Delsarte–Yudin bounds for 37 particles on the sphere S¹⁷ with the Coulomb repulsion 1/r

N = 37 classical particles lie on the unit sphere in ℝ¹⁸, and r is the chord between two. The energy E sums 1/r over all 666 pairs, and E₀ is its minimum.

Bounds are rounded outwards (lower ones down, upper ones up). Gaps come from the printed bounds.

With t = x·y = 1 − r²/2, a pair has f(t) = 1/(2 − 2t)^(1/2). The zonal polynomials of S¹⁷ are P₁ = t, P₂ = (18t² − 1)/17, P₃ = (20t³ − 3t)/17, P₄ = (440t⁴ − 120t² + 3)/323, … By the addition theorem, each structure factor S_k = 1 + (2/37) Σ_pairs P_k(t) is a sum of squares. For h = Σ c_k P_k,
E = 684.5 c₀ − 18.5 h(1) + Σ_pairs (f − h) + 18.5 Σ_(k≥1) c_k S_k,
so E₀ ≥ 684.5 c₀ − 18.5 h(1) if h ≤ f and c₁, c₂, … ≥ 0.

Where should h touch f? The uniform moments are ⟨t^j⟩ = 0, 1/18, 0, 1/120, … If S₁ to S_m vanished, a particle's 36 partners would have Σ t^j = 37⟨t^j⟩ − 1 = −1, 19/18, −1, −83/120, … up to j = m. Rule m, the Gauss or Radau quadrature for these sums, puts w partners at each root t of a polynomial. As f's derivatives are nonnegative, its Hermite interpolant there is an h ≤ f. Each has c_k ≥ 0, and proves E₀ ≥ 18.5 Σ w f. The last column is the rule's own 1 + Σ w P_(m+1)(t), which no real configuration can make negative. All entries are calculated from the unrounded t and w.
m | polynomial | t (w) | f(t) | lower bound | S_(m+1)
1 | 36t + 1 | −1/36 (36) | 0.6975 | 464.52 | −1.1
2 | (t + 1)(630t − 1) | −1 (1.06), 0.002 (34.94) | 0.5000, 0.7077 | 467.252 | −0.065
3 | 324t² + 306t − 1 | −0.948 (1.17), 0.003 (34.83) | 0.5067, 0.7083 | 467.320 | 2.2
At m = 4, the rule has a root outside (−1, 1). Rule 3 has S₅ = 0.17, S₆ = 1.7, S₇ = 0.30, S₈ = 1.7, S₉ = 0.44, and nothing negative up to k = 16, so by duality those degrees add nothing.

For an explicit h of degree 3, round the nodes to −0.9, −0.9, 0, 0 (doubled where h is tangent). Calculated unrounded and shown to 6 decimals, f's divided differences are
order 0: 0.512989, 0.512989, 0.707107, 0.707107
order 1: 0.134997, 0.215686, 0.353553
order 2: 0.089655, 0.153186
order 3: 0.07059
h = 0.512989 + 0.134997(t + 0.9) + 0.089655(t + 0.9)² + 0.07059(t + 0.9)²t
= 0.707107 + 0.353553t + 0.216717t² + 0.07059t³
= 0.719147 + 0.364142 P₁ + 0.204677 P₂ + 0.060002 P₃.
Here f − h = (t + 0.9)²t² f⁽⁴⁾(ξ)/24 ≥ 0, h(1) = 1.34797 and E₀ ≥ 467.31.

The best of 1000 numerical descents has, numerically, 3 kinds of site (18 + 18 + 1). Its pairs lie at t = −0.998 (×18), −0.199 (×18), −0.037 (×153), −0.017 (×153), 0.029 (×306), 0.143 (×18), where f = 0.5002, 0.6457, 0.6944, 0.7012, 0.7174, 0.7640 (at the unrounded t). Its verified energy gives 467.320 ≤ E₀ ≤ 467.429. Random positions average 482.10, so the correlation energy (the amount that the upper bound saves) is 14.67. Relative to the correlation energy, the gap is 20% at degree 1, 1.2% at 2 and 0.74% at 3.

Of the remaining gap of 0.109, Σ (f − h) supplies 68.9% (all shares are uncertified, and from unrounded values). Here the trial's pairs are assigned to the relaxed optimum's nearest shell in t:
r | partners, relaxed | partners, trial | share of gap
1.412 | 34.8 | 35.03 | 67.6%
1.974 | 1.17 | 0.97 | 1.3%
The S_k supply 31.1%. Forbidding P_k at degree 3 adds the last column to the relative gap. A 0 means zero within the solvers' tolerance.
k | c_k | relaxed S_k | trial S_k | share of gap | loss
1 | 0.364 | 0 | 5.6×10⁻⁷ | under 0.1% | 520%
2 | 0.203 | 0 | 2.3×10⁻⁵ | 0.1% | 19%
3 | 0.0577 | 0 | 0.032 | 31.0% | 0.46%

No slack term can exceed the gap, so a ground state has every r ≥ 0.88 (by interval bounds on the last f − h; the trial's least is 1.309) and S₁ ≤ 0.109/(18.5c₁) ≤ 0.017, or |Σx| ≤ 0.80.